Quenched free energy of a disordered three-state Potts chain in fields

Each site of an infinite chain has one of three colours. A step adds a site, with weight u, v or w for its colour, times x if it repeats the last one. Steps are independently of type A with (x, v) = (2, 4) or B with (x, v) = (1, 3), equally likely, and u = 2 and w = 1 throughout. Bound γ = lim ⟨ln Z⟩/N = −βf per step.

Bounds are rounded outwards (lower ones down, upper ones up), as are the least and greatest ratios below. Gaps come from the printed numbers.

The state is the last colour. From the old state (row) to the new (column), the transfer matrices are A = [4 4 1; 2 8 1; 2 4 2] and B = [2 3 1; 2 3 1; 2 3 1].

By Jensen, averaging Z itself bounds γ from above: (1/2)A + (1/2)B = [6 7 2; 4 11 2; 4 7 3]/2 has the characteristic polynomial 4λ³ − 40λ² + 67λ − 27 and top eigenvalue 8.0153, so γ ≤ 2.0814. Multiplying each type's matrix by some c > 0 only adds ⟨ln c⟩ to γ, but can improve this annealed bound (Morita). Annealing shifts the types' frequencies to 0.631 and 0.369, and c = (3, 5) counters that. It gives [22 27 8; 16 39 8; 16 27 11]/2, with eigenvalue 29.9783, and subtracting (1/2) ln 3 + (1/2) ln 5 leaves γ ≤ 2.0465. Such weights on runs of 2, 3 and 4 steps give 2.0463815, 2.0463804 and 2.0463804. From below, ln Z is convex in the entries' logarithms, so each entry may be replaced by its geometric mean: [2.8284 3.4641 1; 2 4.8990 1; 2 3.4641 1.4142] has eigenvalue 7.5767, and γ ≥ 2.0250.

End the product of matrices with the column e = (1, 1, 1), which doesn't change γ. A step M after the k steps W multiplies Z by a weighted mean of the ratios of WMe's components to We's, whatever came earlier. So the mean logarithms of the least and greatest ratio bound γ.
k = 0: Ae = (9, 11, 8): 8 to 11; Be = (6, 6, 6): 6. So (1/2) ln 8 + (1/2) ln 6 ≤ γ ≤ (1/2) ln 11 + (1/2) ln 6, or 1.935 ≤ γ ≤ 2.095.
k = 1: AAe = (88, 114, 78): 39/4 to 114/11; ABe = (54, 66, 48): 6; BAe = (59, 59, 59): 59/6; BBe = (36, 36, 36): 6. So (1/4) ln(39/4) + (1/2) ln 6 + (1/4) ln(59/6) ≤ γ ≤ (1/4) ln(114/11) + (1/2) ln 6 + (1/4) ln(59/6), or 2.036 ≤ γ ≤ 2.052.
k = 2: AAAe = (886, 1166, 788): 443/44 to 583/57; AABe = (528, 684, 468): 6; ABAe = (531, 649, 472): 59/6; ABBe = (324, 396, 288): 6; BAAe = (596, 596, 596): 596/59; BABe = (354, 354, 354): 6; BBAe = (354, 354, 354): 59/6; BBBe = (216, 216, 216): 6. So 2.0450 ≤ γ ≤ 2.0471.
k = 3: AAAAe = (8996, 11888, 8012): 10.153 to 10.196; AAABe = (5316, 6996, 4728): 6; AABAe = (5192, 6726, 4602): 59/6; AABBe = (3168, 4104, 2808): 6; ABAAe = (5364, 6556, 4768): 596/59; ABABe = (3186, 3894, 2832): 6; ABBAe = (3186, 3894, 2832): 59/6; ABBBe = (1944, 2376, 1728): 6; BAAAe = (6058, 6058, 6058): 10.164 to 10.165; BAABe = (3576, 3576, 3576): 6; BABAe = (3481, 3481, 3481): 59/6; BABBe = (2124, 2124, 2124): 6; BBAAe = (3576, 3576, 3576): 596/59; BBABe = (2124, 2124, 2124): 6; BBBAe = (2124, 2124, 2124): 59/6; BBBBe = (1296, 1296, 1296): 6. The unrounded ratios give 2.04620 ≤ γ ≤ 2.04647.

Gaps are relative to the plain annealed bound's excess over the last row's midpoint, 0.0350.
k | sequences | γ ≥ | γ ≤ | gap | time
3 | 16 | 2.04620 | 2.04647 | 0.77% | <0.01 s
4 | 32 | 2.046357 | 2.046392 | 0.10% | <0.01 s
5 | 64 | 2.0463774 | 2.0463818 | 0.013% | <0.01 s
6 | 128 | 2.04637999 | 2.04638055 | 0.0016% | <0.01 s

The periodic chain AB = [18 27 9; 22 33 11; 16 24 8] grows at 2.0388 per step, below γ. Long pure stretches, with eigenvalues 10.1846 and 6, give 2.0563, above γ.